Sums of squares for a spin-½ chain with YXY, XZ and Z terms

Each site n ∈ ℤ has a spin ½, with Pauli matrices Xₙ, Yₙ, Zₙ, and

H = Σₙ [−YₙXₙ₊₁Yₙ₊₂ − 1.5 XₙZₙ₊₁ + 0.75 Zₙ].

Bound the ground-state energy per site, e, by writing H as a constant plus squares.

Bounds are rounded outwards (lower ones down, upper ones up). Gaps come from the printed numbers.

Term by term, e ≥ −3.25. Anticommuting terms do better: (−Y₁X₂Y₃ − 1.5X₂Z₃ + 0.75Z₂)² = 3.8125, so e ≥ −√3.8125 ≥ −1.953.

A square A†A has a nonnegative mean, and a Pauli string's lies in [−1, 1]. Write ≃ for equality once summed over translates.
A = 6 + X₃ + 3Z₃ − 2X₂Z₃ − 3X₃Z₄ − 3Y₁X₂Y₃ has A†A = 68 − 12X₂ + 12X₃ + 36Z₃ − 6Z₄ − 24X₂Z₃ − 36X₃Z₄ − 36Y₁X₂Y₃ ≃ 68 + 30Z₁ − 60X₁Z₂ − 36Y₁X₂Y₃.
The summand of H is then ≃ 0.025 A†A − 1.7 − 0.1 Y₁X₂Y₃, so e ≥ −1.7 − 0.1 = −1.8.

Matrix-product states of bond dimension χ give e ≤ −1.545 (χ = 2), −1.613 (χ = 4) and −1.615 (χ = 8 to 32). The best product state found has −1.320, which puts the correlation energy at about 0.295. Gaps to −1.615 below are fractions of that.

A semidefinite program finds the best squares built from all strings, of limited length, in a window of sites, with leftover terms of H bounded by their size:

most factors | most sites spanned | window | strings | e ≥ | gap | time
1 | 1 | 4 | 13 | −2.642 | 348% | 0.02 s
1 | 1 | 12 | 37 | −2.639 | 347% | 0.03 s
2 | 2 | 4 | 40 | −1.719 | 35% | 0.04 s
2 | 2 | 10 | 112 | −1.678 | 21% | 0.4 s
2 | 3 | 6 | 100 | −1.649 | 12% | 0.3 s
3 | 3 | 4 | 112 | −1.718 | 35% | 0.2 s
3 | 3 | 6 | 208 | −1.632 | 5.8% | 3 s
2 | 3 | 10 | 184 | −1.638 | 7.8% | 3 s

So −1.632 ≤ e ≤ −1.615. The lower bound comes from the row (3, 3, 6), by a separate certificate that is not printed. The row (2, 3, 6) falls from −1.649 to −1.660 when the squares may not use Yₙ anywhere, −1.659 without YₙXₙ₊₁, −1.656 without Xₙ, −1.656 without XₙXₙ₊₁, −1.654 without YₙZₙ₊₂, −1.654 without ZₙYₙ₊₁, −1.653 without XₙYₙ₊₁ and −1.653 without YₙYₙ₊₁. Other strings, which it uses no more than these, were not tested.

uncertified mean | best row's optimum | trial state
YₙXₙ₊₁Yₙ₊₂ | 0.391 | 0.328
XₙZₙ₊₁ | 0.541 | 0.557
Zₙ | −0.573 | −0.604